The order of the low levels of He₂H³⁺ (line with spacings R and 2R, R = 1.25 bohr)

Two electrons move in the continuum around fixed nuclei: H, He(1) and He(2) lie on a line in that order, with spacings R and 2R, where R = 1.25. In atomic units Ĥ = h₁ + h₂ + 1/r₁₂, with h = −∇²/2 − 1/r_H − 2/r_He(1) − 2/r_He(2). Energies omit the nuclear repulsion, 2/1.25 + 4/2.5 + 2/3.75 ≈ 3.733. The point group is C∞v, of whose rotations about the z axis only multiples of 45° are used to sort the states. Levels are numbered 1¹Σ⁺, 2¹Σ⁺, … in each sector. How much of their order can be proved?

Bounds are rounded outwards (lower ones down, upper ones up). Gaps come from the printed numbers.

The states of h below −0.661 are counted by the eigenvalues above 1 of its Birman–Schwinger kernel. Expanding that in 1950 Sturmians, with a bound on the rest, shows that eigenvalue number 26 is at most 0.975, so there are only 25: 9×σ + 5×π + 2×δ + φ. Gaussian orbitals |i⟩ approximate those, and 5×σ + 2×π more allow for correlation. Bounds on their residuals prove h ≥ Σ eᵢ|i⟩⟨i| − 0.661(1 − P), where P projects on all 34. These are the main ones used below, with their radius about the centre of charge, their mean inverse distance from each kind of centre (which shows where they sit) and their e:

orbital | √⟨r²⟩ | ⟨1/r_H⟩ | ⟨1/r_He(1)⟩ | ⟨1/r_He(2)⟩ | e
1σ | 1.18 | 0.85 | 1.98 | 0.42 | −3.616
2σ | 1.86 | 0.30 | 0.46 | 1.95 | −3.072
3σ | 2.09 | 1.15 | 0.80 | 0.42 | −1.997
1π | 2.02 | 0.49 | 0.64 | 0.42 | −1.704
4σ | 2.3 | 0.46 | 0.74 | 0.52 | −1.545

Without repulsion a configuration has its bare energy, the sum of its e. A state with an electron outside P is only known to lie above −3.616 − 0.661 = −4.277, a ceiling on every bound from these orbitals. Bazley's projection restores part of the repulsion: by Cauchy–Schwarz, 1/r₁₂ is at least the operator that is (Q r₁₂ Q)⁻¹ on a set Q of configurations and 0 elsewhere, so that replacement lowers every level. Here Q holds all 1156 products, and the true Ĥ in the same space gives upper bounds (60 s). Each gap is relative to the level's distance below the one-electron ion at −3.613.

level | leading configuration (uncertified) | its bare energy | lower | upper | gap
1¹Σ⁺ | 1σ 2σ 68% | −3.616 − 3.072 = −6.688 | −6.354 | −6.336 | 0.66%
1³Σ⁺ | 1σ 2σ over 99% | −3.616 − 3.072 = −6.688 | −6.293 | −6.286 | 0.26%
2¹Σ⁺ | (1σ)² 66% | −3.616 − 3.616 = −7.232 | −6.085 | −6.013 | 3.0%
3¹Σ⁺ | (2σ)² 83% | −3.072 − 3.072 = −6.144 | −5.155 | −5.084 | 4.8%
2³Σ⁺ | 1σ 3σ 95% | −3.616 − 1.997 = −5.613 | −5.039 | −5.021 | 1.3%
4¹Σ⁺ | 1σ 3σ 85% | −3.616 − 1.997 = −5.613 | −4.911 | −4.859 | 4.2%
1³Π | 1σ 1π 91% | −3.616 − 1.704 = −5.320 | −4.828 | −4.813 | 1.3%
1¹Π | 1σ 1π 81% | −3.616 − 1.704 = −5.320 | −4.789 | −4.766 | 2.0%
3³Σ⁺ | 2σ 3σ 83% | −3.072 − 1.997 = −5.069 | −4.729 | −4.721 | 0.72%
4³Σ⁺ | 1σ 4σ 82% | −3.616 − 1.545 = −5.161 | −4.700 | −4.688 | 1.1%
5¹Σ⁺ | 2σ 3σ 67% | −3.072 − 1.997 = −5.069 | −4.694 | −4.671 | 2.2%

The same calculation puts every other level at −4.623 or above, so exactly 5·1 + 1·2 + 4·3 + 1·6 = 25 states lie lower, counting each level's spin and spatial degeneracy. The proved order is 1¹Σ⁺ < 1³Σ⁺ < 2¹Σ⁺ < 3¹Σ⁺ < 2³Σ⁺ < 4¹Σ⁺ < 1³Π < 1¹Π < 3³Σ⁺ < {4³Σ⁺, 5¹Σ⁺}, with overlapping enclosures in braces. Repulsion puts 1³Σ⁺ below 2¹Σ⁺, although 1σ 2σ starts 0.544 above (1σ)².

Separate Temple–Lehmann bounds with correlated Gaussians narrow 1¹Σ⁺ to [−6.337948, −6.337863], 1³Σ⁺ to [−6.2871145, −6.2871034], 2¹Σ⁺ to [−6.02083, −6.02067] and 1³Π to [−4.816700, −4.815861].

Where one configuration makes up at least half of both a triplet and a singlet of the same symmetry, the best of these enclosures test Hund's rule. The means are those of the pure configuration in each spin:

configuration | levels | ⟨r₁₂⟩ | ⟨1/r₁₂⟩ | singlet − triplet | lower level
1σ 2σ | 1³Σ⁺, 1¹Σ⁺ | 2.67, 2.52 | 0.405, 0.483 | [−0.0508446, −0.0507485] | singlet
1σ 3σ | 2³Σ⁺, 4¹Σ⁺ | 1.89, 1.62 | 0.622, 0.844 | [0.110, 0.180] | triplet
1σ 1π | 1³Π, 1¹Π | 2.15, 1.97 | 0.552, 0.662 | [0.026861, 0.050700] | triplet
2σ 3σ | 3³Σ⁺, 5¹Σ⁺ | 3.31, 3.17 | 0.365, 0.438 | [0.027, 0.058] | triplet